Adsorbed layer on the stuffed honeycomb lattice, with a hard core, V₁′, V₂, ε_A and ε_B

The infinite stuffed honeycomb lattice consists of the integer points (x, y), of type A where x − y is divisible by 3 and B elsewhere, with metric R² = x² + xy + y². Each site has an occupation n = 0 or 1, and H = Σ V nᵢnⱼ, counting each pair once, with couplings labelled by symmetry class. No two particles may form a pair of class 1. A particle also costs ε_A on type A and ε_B on type B. The particles model adatoms on the top (A) and hollow (B) sites of a close-packed layer, ignoring any lower symmetry of the substrate.

class | R² | example | pairs per site
1 | 1 | (0,0) to (1,0), A–B | 2
1′ | 1 | (1,0) to (0,1), B–B | 1
2 | 3 | (2,0) to (0,1), B–B | 2

Bound the least energy per site E₀ at each coverage θ from 0 to close packing, for (V₁′, V₂, ε_A, ε_B) = (−12, 13, 10, 0), (−20, 10, 0, 1), (5, 2, 0, 4), (6, 5, 4, 0) and (4, 1, 3, 0).

With spatial averages θ = ⟨n⟩ and P = ⟨nᵢnⱼ⟩, the energy per site is E = V₁′P₁′ + 2V₂P₂ + (1/3)ε_A θ_A + (2/3)ε_B θ_B. An inequality that holds in every state of a small cluster can be averaged over all the cluster's symmetry images. That makes it a linear constraint on these moments in any configuration, periodic or not. Below, a, b, c, … are the values on a cluster's sites, in order, and brackets give the classes of their pairs. Coexisting domains of two structures attain the chord between their points (θ, E). Kanamori's method proves a chord to be E₀ by writing E minus the chord as a sum of nonnegative terms. Overall θ = (θ_A + 2θ_B)/3.

For (−12, 13, 10, 0), E = (10/3)θ_A − 12P₁′ + 26P₂. A search of periodic cells suggests these structures, with moments (θ_A, θ_B, P₁′, P₂):
I: the empty lattice; (0, 0, 0, 0); θ = 0, E = 0
II: particles only at (0,1), (0,2), with periods (3,0), (0,3) (9-site √3×√3 cell); (0, 1/3, 1/9, 0); θ = 2/9, E = −4/3
III: particles only where x − y ≡ 1, 2 mod 6 (6-site cell); (0, 1/2, 1/3, 1/6); θ = 1/3, E = 1/3
IV: particles only where 4x − y ≡ 0, 2, 7, 8, 10, 11, 13, 14, 19 mod 21 (21-site √7×√7 cell); (1/7, 4/7, 3/7, 2/7); θ = 3/7, E = 58/21
V: particles only at (1,0), (2,0), (0,1), (0,2), with periods (3,0), (0,3) (9-site √3×√3 cell); (0, 2/3, 4/9, 1/3); θ = 4/9, E = 10/3
VI: vacancies on type A and particles on type B; (0, 1, 1, 1); θ = 2/3, E = 14

On the centred triangle a (1,−1), b (1,0), c (2,0), d (0,1) [types BBBB; ab, bc, bd in class 1′; ac, ad, cd in 2], the integer N = a−b+c+d has ⟨N⟩ = 2θ_B and ⟨N²⟩ = 4θ_B − 6P₁′ + 6P₂, so N(N−1) ≥ 0 gives L₁ = θ_B − 3P₁′ + 3P₂ ≥ 0.
Chord I–II is exact, as E + 6θ = 4L₁ + (16/3)θ_A + 14P₂ ≥ 0.
On the centred triangle a (1,−1), b (−1,0), c (0,0), d (0,1) [types BBAB; ac, bc, cd excluded; ab, ad, bd in 2], N = a+b+c+d has ⟨N⟩ = θ_A + 3θ_B and ⟨N²⟩ = θ_A + 3θ_B + 6P₂, so (N−1)(N−2) ≥ 0 gives L₂ = 1 − θ_A − 3θ_B + 3P₂ ≥ 0.
Chord II–III is exact, as E − (15θ − 14/3) = 4L₁ + (14/3)L₂ + 3θ_A ≥ 0.
On (1,0), (2,0), (0,1) [types BBB; ab, ac in 1′; bc in 2], (b+c−a)(b+c−a−1) ≥ 0 gives L₃ = θ_B − 2P₁′ + P₂ ≥ 0.
On the sites of L₁, N = a−b+c+d has ⟨N⟩ = 2θ_B and ⟨N²⟩ = 4θ_B − 6P₁′ + 6P₂, so (N−1)(N−2) ≥ 0 gives L₄ = 1 − θ_B − 3P₁′ + 3P₂ ≥ 0.
Chord III–IV is exact, as E − ((51/2)θ − 49/6) = (31/6)L₂ + (3/2)L₃ + 3L₄ ≥ 0.
On (−1,0), (0,0), (0,1) [types BAB; ab, bc excluded; ac in 2], (a+b+c−1)(a+b+c−2) ≥ 0 gives L₅ = 1 − θ_A − 2θ_B + P₂ ≥ 0.
Chord IV–V is exact, as E − (36θ − 38/3) = (8/3)L₂ + 4L₄ + 6L₅ ≥ 0.
Chord V–VI is exact, as E − (48θ − 18) = 4L₄ + 14L₅ + (4/3)θ_A ≥ 0.
Also 2/3 − θ = (1/3)L₅ + (1/3)(1 − P₂), so VI is close-packed.

So at chemical potential μ the ground state has θ = 2/9 for −6 < μ < 15, θ = 1/3 for 15 < μ < 51/2, θ = 3/7 for 51/2 < μ < 36 and θ = 4/9 for 36 < μ < 48. A linear program at fixed θ also bounds E₀, starting from the range that the one-site moments leave each term alone (Fréchet's inequalities). The table gives its bound at the θ of II, III, IV, V and VI as larger clusters are admitted, and the worst gap there, relative to |E| = 14 of VI.

θ | 2/9 | 1/3 | 3/7 | 4/9 | 2/3 | gap
each term alone (Fréchet) | −4 | −6 | −106/21 | −44/9 | −8/3 | 119%
plus L on ≤ 3 sites | −2 | −3 | 13/7 | 8/3 | 14 | 24%
plus L on ≤ 4 sites | −4/3 | 1/3 | 58/21 | 10/3 | 14 | 0

For (−20, 10, 0, 1), E = (2/3)θ_B − 20P₁′ + 20P₂. The candidates are:
I: θ = 0, E = 0
III: θ = 1/3, E = −3
IV: θ = 3/7, E = −52/21
VI: θ = 2/3, E = 2/3

Chord I–III is exact, as E + 9θ = (20/3)L₁ + 3θ_A ≥ 0.
Chord III–IV is exact, as E − ((11/2)θ − 29/6) = (11/6)L₂ + (11/2)L₃ + 3L₄ ≥ 0.
Chord IV–VI is exact, as E − ((66/5)θ − 122/15) = (22/5)L₃ + (56/15)L₄ + (22/5)L₅ ≥ 0.
So θ = 1/3 for −9 < μ < 11/2 and θ = 3/7 for 11/2 < μ < 66/5.

For (5, 2, 0, 4), E = (8/3)θ_B + 5P₁′ + 4P₂. The candidates are:
I: θ = 0, E = 0
VII: particles on type A and vacancies on type B; (1, 0, 0, 0); θ = 1/3, E = 0
VI: θ = 2/3, E = 35/3

Chord I–VII is exact, as E = (8/3)θ_B + 5P₁′ + 4P₂ ≥ 0.
On (0,0), (1,0), (0,1) [types ABB; ab, ac excluded; bc in 1′], (a+b+c−1)(a+b+c−2) ≥ 0 gives L₆ = 1 − θ_A − 2θ_B + P₁′ ≥ 0.
Chord VII–VI is exact, as E − (35θ − 35/3) = (8/3)L₃ + (4/3)L₅ + (31/3)L₆ ≥ 0.
So θ = 1/3 for 0 < μ < 35.

For (6, 5, 4, 0), E = (4/3)θ_A + 6P₁′ + 10P₂. The candidates are:
I: θ = 0, E = 0
VIII: particles only at (0,1), (2,1), with periods (2,2), (−2,4) (12-site 2×2 cell); (0, 1/4, 0, 0); θ = 1/6, E = 0
IX: particles only at (0,0), (2,0), (0,2), with periods (2,2), (−2,4) (12-site 2×2 cell); (1/4, 1/4, 0, 0); θ = 1/4, E = 1/3
VII: θ = 1/3, E = 4/3
X: particles only at (1,0), (0,1), (2,1), (3,1), (1,2), (1,3), with periods (2,2), (−2,4) (12-site 2×2 cell); (0, 3/4, 1/2, 1/2); θ = 1/2, E = 8
VI: θ = 2/3, E = 16

Chord I–VIII is exact, as E = (4/3)θ_A + 6P₁′ + 10P₂ ≥ 0.
On the sites of L₁, N = a+b+c+d has ⟨N⟩ = 4θ_B and ⟨N²⟩ = 4θ_B + 6P₁′ + 6P₂, so (N−1)(N−2) ≥ 0 gives L₇ = 1 − 4θ_B + 3P₁′ + 3P₂ ≥ 0.
Chord VIII–IX is exact, as E − (4θ − 2/3) = (2/3)L₇ + 4P₁′ + 8P₂ ≥ 0.
Chord IX–VII is exact, as E − (12θ − 8/3) = (8/3)L₂ + 6P₁′ + 2P₂ ≥ 0.
On a (1,−1), b (0,0), c (1,0), d (2,0), e (0,1), f (1,1) [types BABBBA], add these lines, whose means follow the arrows:
  −2(b + f) → −4θ_A
  −2(a + d) − 3(c + e) → −10θ_B
  2ce + ac + cd → 4P₁′
  ad + ae + de → 3P₂
Over 21 allowed states the least sum is −4, so L₈ = 4 − 4θ_A − 10θ_B + 4P₁′ + 3P₂ ≥ 0.
Chord VII–X is exact, as E − (40θ − 12) = 6L₅ + (2/3)L₆ + (4/3)L₈ ≥ 0.
Chord X–VI is exact, as E − (48θ − 16) = 10L₅ + 6L₆ + (4/3)θ_A ≥ 0.
So θ = 1/6 for 0 < μ < 4, θ = 1/4 for 4 < μ < 12, θ = 1/3 for 12 < μ < 40 and θ = 1/2 for 40 < μ < 48.

For (4, 1, 3, 0), E = θ_A + 4P₁′ + 2P₂. The candidates are:
I: θ = 0, E = 0
VIII: θ = 1/6, E = 0
IX: θ = 1/4, E = 1/4
XI: particles only at (2,−2), (0,−1), (3,−1), (−1,0), (1,0), (5,0), (7,0), (0,1), (2,1), (3,1), (5,1), (−2,2), (−1,3), (1,3), (2,3), (0,5), (1,5), (0,7), with periods (4,4), (−4,8) (48-site 4×4 cell); (0, 9/16, 1/6, 17/48); θ = 3/8, E = 11/8
XII: particles only at (0,−4), (0,−1), (−4,0), (−1,0), (1,0), (4,0), (5,0), (7,0), (0,1), (2,1), (5,1), (8,1), (1,2), (0,4), (0,5), (1,5), (0,7), (1,8), with periods (3,3), (−6,9) (45-site cell); (0, 3/5, 1/5, 19/45); θ = 2/5, E = 74/45
XIII: particles only where 2x − 5y ≡ 1, 2, 4, 5, 8, 13, 14, 16, 17, 22 mod 24 (24-site cell); (0, 5/8, 1/4, 5/12); θ = 5/12, E = 11/6
X: θ = 1/2, E = 3
VI: θ = 2/3, E = 6

Chord I–VIII is exact, as E = θ_A + 4P₁′ + 2P₂ ≥ 0.
Chord VIII–IX is exact, as E − (3θ − 1/2) = (1/2)L₇ + (5/2)P₁′ + (1/2)P₂ ≥ 0.
On the rhombus a (0,0), b (1,0), c (−1,1), d (0,1) [types ABBB; ab, ac, ad excluded; bd, cd in 1′; bc in 2], N = a+b+c+d has ⟨N⟩ = θ_A + 3θ_B and ⟨N²⟩ = θ_A + 3θ_B + 4P₁′ + 2P₂, so (N−1)(N−2) ≥ 0 gives L₉ = 1 − θ_A − 3θ_B + 2P₁′ + P₂ ≥ 0.
Chord IX–XI is exact, as E − (9θ − 2) = 2L₉ ≥ 0.
On a (2,−2), b (0,−1), c (1,−1), d (2,−1), e (3,−1), f (−1,0), g (0,0), k (1,0), l (2,0), m (3,0), o (−1,1), p (0,1), r (1,1), s (2,1), t (−2,2), u (−1,2), v (0,2), w (1,2), β (−1,3), γ (0,3) [types BBBABBABBABBABBABBBA], add:
  −(m + γ) − 3(d + u) − 6r − 10g → −24θ_A
  −2(e + β) − 3(s + w) − 5(l + v) − 6(b + c + f + o) − 10(k + p) → −64θ_B
  3(bc + ck + fo + kl + kp + op + pv) + 2(bf + el + ls + vw + vβ) + ac + ot + sw → 34P₁′
  2(bk + fp) + ab + bo + cf + cl + cp + ek + es + ft + ko + ks + kv + lp + ov + pw + pβ + wβ − (ae + tβ) → 18P₂
  bp + fk − (al + tv) → 0, in a further class 3′, with R² = 4
  dv + lu − (am + tγ) → 0, in a further class 4, with R² = 7
Over 23,789 allowed states the least sum is −24, so L₁₀ = 12 − 12θ_A − 32θ_B + 17P₁′ + 9P₂ ≥ 0.
Chord XI–XII is not proved: E − ((97/9)θ − 506/189) = (32/189)L₆ + (10/21)L₉ + (32/189)L₁₀ + (16/189)θ_A ≥ 0 falls 2/189 short, at moments (0, 4/7, 1/7, 3/7) for which no structure was found.
Chord XII–XIII is exact, as E − ((34/3)θ − 26/9) = (2/9)L₆ + (2/9)L₁₀ + (1/9)θ_A ≥ 0.
Chord XIII–X is exact, as E − (14θ − 4) = (4/3)L₆ + (2/3)L₈ + (1/3)θ_A ≥ 0.
Chord X–VI is exact, as E − (18θ − 6) = 2L₅ + 4L₆ + θ_A ≥ 0.
So θ = 1/6 for 0 < μ < 3, θ = 1/4 for 3 < μ < 9, θ = 5/12 for 34/3 < μ < 14 and θ = 1/2 for 14 < μ < 18. This leaves out the structures next to an unproved chord.

The searches whose results were kept took 1 s.